How much frustration a ferromagnet on a modulated pyrochlore lattice survives, J = (J₁, −1)

Spins 1/2 sit on an infinite pyrochlore lattice with a periodic pattern of couplings. Its 3D cell has four sites (A1 to A4), and A3(1,0,0) is A3 shifted by (1,0,0) cells. Each cell's twelve bonds form two symmetry classes:
class 1, J₁ > 0: A1–A3, A1–A3(1,0,0), A2–A4, A2–A4(0,1,1) (making chains)
class 2, J₂ = −1: A1–A2, A1–A2(0,0,−1), A1–A4, A1–A4(0,1,0), A2–A3, A2–A3(1,0,1), A3–A4, A3–A4(−1,1,0) (making a connected net)
H = Σ J Sᵢ·Sⱼ counts each bond once, with ħ = 1. Bound J₁*, the largest J₁ at which the fully polarized state is a ground state.

Bounds are rounded outwards (lower ones down, upper ones up), and a tiny safety margin can shift even round values. Gaps and percentages come from the printed bounds.

Let p₁, p₂ average the singlet projector Π = 1/4 − S·S by class. A cell's energy exceeds the polarized state's by −4J₁p₁ + 8p₂. Three spins obey aΠ₁₂ + bΠ₂₃ ≥ Π₁₃/(1/a + 1/b) for a, b > 0, like conductances in series. The path A1–A4–A3 spans a class-1 bond. Sharing each ferromagnetic coupling among that path's symmetry copies gives 1 to each of its two class-2 bonds. So J₁* ≥ 1/(2 × 1) = 1/2.

To test magnons of long wavelength, tilt the spins by small angles proportional to u = 0, 0, 0, 0 on A1, A2, A3, A4, growing by 1, 0 and −1 per cell along the axes. A bond's Π is then proportional to (Δu)², and by class Σ(Δu)² is 2 × 1² = 2 and 2 × 1² = 2. So J₁* ≤ 2/2 = 1.

Each of these optimized states lies below the polarized one for J₁ over its entry, by interval arithmetic.
state | J₁* ≤
two magnons over 3000 nearby relative positions, with Bloch phases (180°, 0°, 180°) per cell | 0.795
three magnons over 9000 nearby relative positions, with Bloch phases (0°, 180°, 0°) per cell | 0.766
four magnons over 12000 nearby relative positions, with Bloch phases (0°, 0°, 0°) per cell | 0.766

Spread the coefficients of −4J₁p₁ + 8p₂ over a cluster to make an operator W, perhaps with added terms whose weights cancel over equivalent places. If W ≥ 0, then summing its symmetry copies shows that no state lies below the polarized one, so J₁* ≥ J₁. Here are six of 43 clusters tried with tuned weights, each the best trade-off of bound and simplicity in its size range, except V, picked as a weaker contrast:
I, A1 with two of its six neighbours: A1, A2(0,0,−1), A4(0,1,0)
II, A1 with its six neighbours: A1, A3, A3(1,0,0), A2, A4, A2(0,0,−1), A4(0,1,0)
III, a class-2 bond with its eight neighbours: A1, A2, A3(1,0,0), A4(0,1,1), A4(0,1,0), A3(1,0,1), A1(0,0,1), A2(0,0,−1), A3, A4
IV, a triangle with its ten neighbours: A1, A2, A4, A3, A3(1,0,0), A3(1,−1,0), A3(1,0,1), A1(0,−1,0), A1(0,0,1), A2(0,−1,−1), A4(0,1,1), A2(0,0,−1), A4(0,1,0)
V, A1 with its six neighbours and six further sites: A1, A3, A3(1,0,0), A1(1,0,0), A1(−1,0,0), A2, A4, A2(0,0,−1), A4(0,1,0), A2(1,0,0), A4(1,0,0), A2(−1,0,−1), A4(−1,1,0)
VI, a hexagon with eight of its twelve neighbours: A1, A2, A3(1,0,1), A1(1,0,1), A2(1,0,0), A3(1,0,0), A4, A3, A4(0,1,0), A2(0,0,−1), A4(0,1,1), A1(0,0,1), A4(1,0,1), A2(1,0,1)
The table has the best J₁ at which a search by Newton's method certified each, to 0.001, with the number of free weights in brackets.
cluster | sites | equal weights | tuned weights | added pair terms | added four-site terms | gap relative to 0.766 | seconds
I | 3 | 0.499 | none free | none free | not run | 35% | <0.1
II | 7 | 0.564 | 0.574 (2) | none free | none free | 25% | 0.1
III | 10 | 0.553 | 0.586 (8) | 0.588 (13) | 0.598 (85) | 22% | 10
IV | 13 | 0.551 | 0.596 (12) | 0.597 (27) | not run | 22% | 30
V | 13 | 0.564 | 0.590 (6) | 0.590 (12) | not run | 23% | 10
VI | 14 | 0.523 | 0.593 (11) | 0.596 (31) | not run | 22% | 29

At J₁ = 0.59, number the sites of IV from 1 to 13 and share out these weights evenly:
Π, class 1, total −2.36: −0.46 over 1–4; −0.14 over 1–5; −0.68 over 2–3; −0.65 over 2–11, 3–10; −0.3 over 6–8, 7–9; −0.13 over 12–13
Π, class 2, total 8: 2.01 over 1–2, 1–3; 0.77 over 1–12, 1–13; 1.79 over 2–4, 3–4; 1.07 over 2–7, 3–6; 1.07 over 2–9, 3–8; 0.21 over 5–12, 5–13; 0.54 over 6–10, 7–11; 0.54 over 8–10, 9–11
Interval Cholesky factorization proves W ≥ 0.0078 outside the polarized multiplet, where it vanishes, so J₁* ≥ 0.59. The table's 0.596 comes from a separate certificate at that J₁, with the weights tuned to seven decimals.

The best lower bound is the table's entry for III with added four-site terms, whose certificate isn't printed. So 0.598 ≤ J₁* ≤ 0.766. Cluster III closes 37% of the distance from 0.5 to 0.766. The softest single magnon found would put the threshold at 1.000, which the state of three magnons proves too high by at least 0.234.